Weighted clusters for the spin-1/2 Heisenberg model on the pendant-spin square-octagon lattice, J = (1, 1, 1)

Spins 1/2 sit on the infinite square-octagon lattice with one extra site hanging from every site. Its 2D cell has eight sites (A1 to A4, B1 to B4), and A3(0,−1) is A3 shifted by (0,−1) cells. Each cell's ten bonds form three symmetry classes:
class 1, J₁ = 1: A1–A2, A1–A4, A2–A3, A3–A4 (making squares)
class 2, J₂ = 1: A1–A3(0,−1), A2–A4(−1,0) (making dimers)
class 3, J₃ = 1: A1–B1, A2–B2, A3–B3, A4–B4 (to the pendant sites, making dimers)
H = Σ J Sᵢ·Sⱼ counts each bond once, with ħ = 1. Bound the ground-state energy per site, e.

Bounds are rounded outwards (lower ones down, upper ones up). Unless stated otherwise, gaps and percentages come from the printed numbers.

Let c₁, c₂, c₃ be the means of ⟨S·S⟩ over each class. Then e = 0.5 c₁ + 0.25 c₂ + 0.5 c₃. Adding angular momenta shows c₂ + c₃ ≥ −1 on a two-arm star (A1, B1, A3(0,−1)) and 2c₁ + c₃ ≥ −5/4 on a three-arm star (A1, A2, A4, B1). Multiplying by 0.25 and 0.25 and summing gives e ≥ −0.5625.

Any state bounds e from above. These repeat a unit along the given cell vectors, perhaps with commuting or disjoint gates on top, so that interval arithmetic can evaluate them on the infinite lattice.
optimized unit | repeated by | e ≤
16 unentangled spins | (1,1) (1,−1) | −0.3125 + 10⁻⁶
16 spins with 20 commuting gates exp(−iθSᶻSᶻ), one a bond, in local axes | (1,1) (1,−1) | −0.4329
one 16-site cluster | (1,1) (1,−1) | −0.4410
one 16-site cluster joined by three 4-site gates | (1,1) (1,−1) | −0.4535

For Anderson's cluster bound, spread one cell's total couplings, 4 for c₁, 2 for c₂ and 4 for c₃, over the matching terms in a cluster, to make an operator W. Averaged over its symmetry copies, ⟨W⟩ = 8e in the ground state, so e ≥ λ/8 for its lowest eigenvalue λ. The weights can be tuned, and other terms added with weights that cancel over equivalent places, since neither changes that average. These are six of 50 clusters tried with tuned weights, each the best trade-off of bound and simplicity in its size range, except III, picked as a weaker contrast:
I, A1 with its four neighbours and one further site: A1, A3(0,−1), B1, B3(0,−1), A2, A4
II, A1 with its four neighbours and three further sites: A1, A3(0,−1), B1, B3(0,−1), A2, A4, B2, B4
III, a class-2 bond with its six neighbours: A1, A3(0,−1), B1, B3(0,−1), A2, A4, A2(0,−1), A4(0,−1)
IV, A1 with its four neighbours and six further sites: A1, A3(0,−1), B1, A2, A4, A3, B3(0,−1), B2, B4, A2(1,0), A4(−1,0)
V, A1 with its four neighbours and eight further sites: A1, A3(0,−1), B1, A2, A4, A3, B3(0,−1), B2, B4, A2(0,−1), A4(0,−1), A2(1,0), A4(−1,0)
VI, a class-1 square with its eight neighbours and four further sites: A1, A2, A3, A4, B1, B2, B3, B4, A1(0,1), A2(1,0), A3(0,−1), A4(−1,0), B1(0,1), B2(1,0), B3(0,−1), B4(−1,0)

The table has certified lower bounds on e, with the number of free weights in brackets. The gap is from a row's best bound to the best trial state's energy, relative to that energy's magnitude, 0.4535.
cluster | sites | bonds by class | equal weights | tuned weights | added pair terms | added four-site terms | gap | seconds
I | 6 | 2+1+2 | −0.5243 | −0.4906 (1) | −0.4906 (2) | none free | 8.2% | <0.1
II | 8 | 2+1+4 | −0.5260 | −0.4881 (2) | −0.4881 (4) | none free | 7.6% | 0.1
III | 8 | 4+1+2 | −0.4906 | none free | none free | none free | 8.2% | <0.1
IV | 11 | 4+3+4 | −0.5000 | −0.4761 (4) | −0.4687 (14) | −0.4684 (129) | 3.3% | 26
V | 13 | 6+3+4 | −0.4867 | −0.4725 (5) | −0.4662 (19) | not run | 2.8% | 2
VI | 16 | 4+4+8 | −0.5082 | −0.4696 (1) | −0.4660 (2) | not run | 2.8% | 15
On VI, tuned weights close 71% of the gap from −0.5082 and added pair terms 6.6%.

Number the sites of V from 1 to 13. Each row's terms share its weight evenly.
for | terms | equal weight | mean in a ground state of that W | tuned weight
c₁ | 1–4, 1–5 | 4/3 | −0.182 | 2.7
c₁ | 2–10, 2–11 | 4/3 | −0.341 | 0.7
c₁ | 4–6, 5–6 | 4/3 | −0.308 | 0.6
c₂ | 1–2 | 2/3 | −0.170 | 1.4
c₂ | 4–13, 5–12 | 4/3 | −0.344 | 0.6
c₃ | 1–3 | 1 | −0.641 | 1.9
c₃ | 2–7 | 1 | −0.518 | 0.7
c₃ | 4–8, 5–9 | 2 | −0.527 | 1.4
Equal weights let c₁ be −0.341 on 2–10 but −0.182 on the equivalent 1–4. Tuning gives these two terms the weights 0.35 and 1.4, and both means become −0.267 in a mixture of the tuned W's lowest states. For total Sᶻ = 1/2, 3/2, 5/2, 7/2, 9/2, W's lowest levels are −3.7802, −3.7802, −3.7802, −3.1793, −2.3345, and no other sector goes below the least of them. With these rounded weights, interval Cholesky factorization proves W ≥ −3.7802, so e ≥ −0.4726. The table's −0.4725 comes from a separate certificate, with the weights tuned to seven decimals.

That optimum still tells apart operators that the lattice makes equivalent. Added terms equalize the sets (a), (b) and (c) in turn, each the best of up to four tried, using six of the 14 further free weights.
set | added terms | mean just before its turn | weight
(a) | S·S on 1–10, 1–11 | 0.137 | −0.41
(a) | S·S on 1–12, 1–13 | 0.136 | 0.28
(a) | S·S on 2–4, 2–5 | 0.143 | −0.25
(a) | S·S on 6–12, 6–13 | 0.242 | 0.38
(b) | S·S on 1–6 | 0.164 | 0.33
(b) | S·S on 4–5 | 0.145 | −0.45
(b) | S·S on 10–11 | 0.250 | 0.12
(c) | S·S on 3–10, 3–11 | −0.164 | −0.22
(c) | S·S on 4–7, 5–7 | −0.151 | 0.22
The eight earlier weights are now 2.07, 0.67, 1.26, 0.71, 1.29, 0.77, 0.71, 2.52. With this rounding, W ≥ −3.7373, so e ≥ −0.4672, a gain of 0.0054. With unrounded weights, the three steps bring 63%, 34% and 3% of the gain. The table's −0.4662 comes from a separate certificate, with all 19 free weights tuned to seven decimals.

The best lower bound is the table's entry for VI with added pair terms, whose certificate isn't printed. So −0.4660 ≤ e ≤ −0.4535, which is 0.1410 to 0.1535 below the unentangled state's −0.3125. Quantum Monte Carlo on 800 sites at temperature 1/40 gives an uncertified −0.4571 ± 0.0001, 71% of the way from the lower bound to the upper.
uncertified mean | optimum of cluster VI | best trial state | difference × coefficient in e
c₁ | −0.2551 | −0.2344 | 0.0104
c₂ | −0.2546 | −0.2042 | 0.0126
c₃ | −0.5496 | −0.5707 | −0.0106
The last column adds up to 0.0124, which differs from cluster VI's gap of 0.0125 owing to rounding.

Retuning cluster V, without added terms, at other values of J₂ gives these bounds, beside its uncertified means:
J₂ | e ≥ | c₁ | c₂ | c₃
0.25 | −0.4390 | −0.26 | −0.10 | −0.60
0.5 | −0.4468 | −0.27 | −0.15 | −0.59
0.75 | −0.4579 | −0.27 | −0.21 | −0.57
1.25 | −0.4903 | −0.26 | −0.31 | −0.52
1.5 | −0.5113 | −0.26 | −0.36 | −0.50
2 | −0.5617 | −0.23 | −0.44 | −0.44
Used as a trial state at another J₂, the original ground state has energy e + (0.25 c₂)(J₂ − 1), which can't be below that row's bound. Since e ≤ −0.4535, J₂ = 2 gives c₂ ≥ (−0.5617 + 0.4535)/0.25 ≥ −0.433 and J₂ = 0.25 gives c₂ ≤ (−0.4390 + 0.4535)/(−0.1875) ≤ −0.077.